Temple and Schur bounds for Ni₄Cr as a strip of 3 edge-sharing triangles

Sites 1, 2, 4, 5 are Ni²⁺ (s = 1); site 3 is Cr³⁺ (s = 3/2). H = Σ J Sᵢ·Sⱼ over 7 bonds (model values, cm⁻¹):
J = 14 on 2–3
J = 12 on 3–4
J = 8 on 3–5
J = −8 on 1–2, 4–5
J = 7 on 1–3
J = −5 on 2–4
Bound E(S), the lowest energy of total spin S, and find the ground state's spin.

Bounds are rounded outwards (lower ones down, upper ones up), and the squared elements w and the terms of Schur's sum are rounded up. Errors and differences come from the printed numbers.

With S(…) summing spins, H is H₀ = −8 S₁·S₂ − 8 S₄·S₅ + 8 S(1,2,4,5)·S₃ plus V = −S₁·S₃ + 6 S₂·S₃ − 5 S₂·S₄ + 4 S₃·S₄. If S(1,2), S(4,5) and S(1,2,4,5) have spins a, b and c, H₀ has Kambe's levels ε = −4 a(a+1) − 4 b(b+1) − 4 c(c+1) + 4 S(S+1) + 17. Piece by piece,
  4 S₃·S(2,4) ≥ −4×(3/2)×(2 + 1) = −18
  −S₁·S₃ ≥ −1×(3/2) = −1.5
  2 S₂·S₃ ≥ −2×1×(3/2 + 1) = −5
  −5 S₂·S₄ ≥ −5×1×1 = −5
Pairs in several pieces get their full J: 4 + 2 = 6 on 2–3. So V ≥ −18 − 1.5 − 5 − 5 = −29.5.

By Weyl, a sector's nth level is at least its nth ε − 29.5; ρ is this bound for n = 2. Its first Kambe state has ⟨H⟩ = η ≥ E, where each bond of V adds J × projection factors × the dot product of the groups it joins. V's squared elements w to other states follow from 6j symbols, and only nonzero ones are listed. Temple gives E ≥ η − Σw/(ρ − η) if η < ρ. The Schur complement gives E ≥ L if L < ρ and Σ w/(ε − 29.5 − L) ≤ η − L.

S = 5/2, 16 multiplets: (a, b, c) = (2, 2, 4) at ε = −76, (2, 2, 3) at −44, (1, 2, 3) at −28, (2, 1, 3) at −28, …
  η = −76 − 1×(1/4)×(−15/2) + 6×(1/4)×(−15/2) − 5×(1/2)×(1/2)×4 + 4×(1/4)×(−15/2) = −97.875, and ρ = −73.5.
  To (2, 2, 3) at −44: w = (−1 + 6 − 4)²×135/448 < 0.3014
  To (1, 2, 3) at −28: w = (−1 − 6)²×135/224 < 29.54
  To (2, 1, 3) at −28: w = 4²×135/224 < 9.643
  Temple: E ≥ −97.875 − 39.4844/24.375 ≥ −99.495.
  Schur: L = −98.835 works, as 0.3014/25.335 + 29.54/41.335 + 9.643/41.335 ≤ 0.0119 + 0.7147 + 0.2333 = 0.9599 ≤ 0.96.

S = 3/2, 18 multiplets: (a, b, c) = (2, 2, 3) at ε = −64, (1, 2, 3) at −48, (2, 1, 3) at −48, (2, 2, 2) at −40, …
  η = −64 − 1×(1/4)×(−6) + 6×(1/4)×(−6) + 0 + 4×(1/4)×(−6) = −77.5, and ρ = −77.5.
  To (1, 2, 3) at −48: w = (−1 − 6 − 5)²×1/2 = 72
  To (2, 1, 3) at −48: w = (−5 − 4)²×1/2 = 40.5
  To (2, 2, 2) at −40: w = (−1 + 6 − 4)²×9/20 = 0.45
  To (1, 2, 2) at −24: w = (−1 − 6)²×7/20 = 17.15
  To (2, 1, 2) at −24: w = 4²×7/20 = 5.6
  Temple fails, as η ≥ ρ.
  Schur: L = −88.45 works, as 72/10.95 + 40.5/10.95 + 0.45/18.95 + 17.15/34.95 + 5.6/34.95 ≤ 6.5754 + 3.6987 + 0.0238 + 0.4908 + 0.1603 = 10.949 ≤ 10.95.

S = 7/2, 10 multiplets: (a, b, c) = (2, 2, 4) at ε = −48, (2, 2, 3) at −16, (1, 2, 3) at 0, (2, 1, 3) at 0, …
  η = −48 − 1×(1/4)×(−4) + 6×(1/4)×(−4) − 5×(1/2)×(1/2)×4 + 4×(1/4)×(−4) = −62, and ρ = −45.5.
  To (2, 2, 3) at −16: w = (−1 + 6 − 4)²×15/28 < 0.53572
  To (1, 2, 3) at 0: w = (−1 − 6)²×15/14 = 52.5
  To (2, 1, 3) at 0: w = 4²×15/14 < 17.143
  Temple: E ≥ −62 − 70.17872/16.5 ≥ −66.254.
  Schur: L = −64.045 works, as 0.53572/18.545 + 52.5/34.545 + 17.143/34.545 ≤ 0.02889 + 1.51976 + 0.49626 = 2.04491 ≤ 2.045.

S = 1/2, 12 multiplets: (a, b, c) = (2, 2, 2) at ε = −52, (2, 2, 1) at −36, (1, 2, 2) at −36, (2, 1, 2) at −36, …
  η = −52 − 1×(1/4)×(−9/2) + 6×(1/4)×(−9/2) − 5×(1/2)×(1/2)×(−3) + 4×(1/4)×(−9/2) = −58.375, and ρ = −65.5.
  To (2, 2, 1) at −36: w = (−1 + 6 − 4)²×21/64 < 0.32813
  To (1, 2, 2) at −36: w = (−3×1 − 3×6 − 2×5)²×7/64 < 105.11
  To (2, 1, 2) at −36: w = (−2×5 − 3×4)²×7/64 < 52.938
  To (1, 2, 1) at −20: w = (−1 − 6)²×7/64 < 5.3594
  To (2, 1, 1) at −20: w = 4²×7/64 = 1.75
  To (1, 1, 2) at −20: w = 5²×7/48 < 3.6459
  Temple fails, as η ≥ ρ.
  Schur: L = −75.171 works, as 0.32813/9.671 + 105.11/9.671 + 52.938/9.671 + 5.3594/25.671 + 1.75/25.671 + 3.6459/25.671 ≤ 0.03393 + 10.86858 + 5.4739 + 0.20878 + 0.06818 + 0.14203 = 16.7954 ≤ 16.796.

Diagonalization certifies −98.56367 ≤ E(5/2) ≤ −98.56366. Errors from that upper end, relative to η − E ≈ −97.875 + 98.56366 = 0.68866, with Schur and Ritz keeping the lowest Kambe states exactly:
  Weyl: ≥ −105.5 (1007%)
  Temple: ≥ −99.495 (135%)
  1 state: ≥ −98.835 (39%), ≤ −97.875 (100%)
  2 states: ≥ −98.824 (38%), ≤ −97.881 (99.1%)
  4 states: ≥ −98.5680 (0.63%), ≤ −98.550 (2.0%)
  5 states: ≥ −98.5678 (0.60%), ≤ −98.550 (2.0%)
  10 states: ≥ −98.5658 (0.31%), ≤ −98.5571 (0.95%)
  14 states: ≥ −98.56370 (<0.01%), ≤ −98.56353 (0.019%)
Second-order perturbation theory, −97.875 − 0.3014/32 − 29.54/48 − 9.643/48 ≈ −98.701, is too low by 20% of η − E.

For other spins Weyl gives E(9/2) ≥ −41.5 from (2, 2, 4), E(11/2) ≥ 2.5 from (2, 2, 4). So S = 5/2 is lowest, by between −88.45 + 98.56366 = 10.11366 and −77.5 + 98.56367 = 21.06367 cm⁻¹.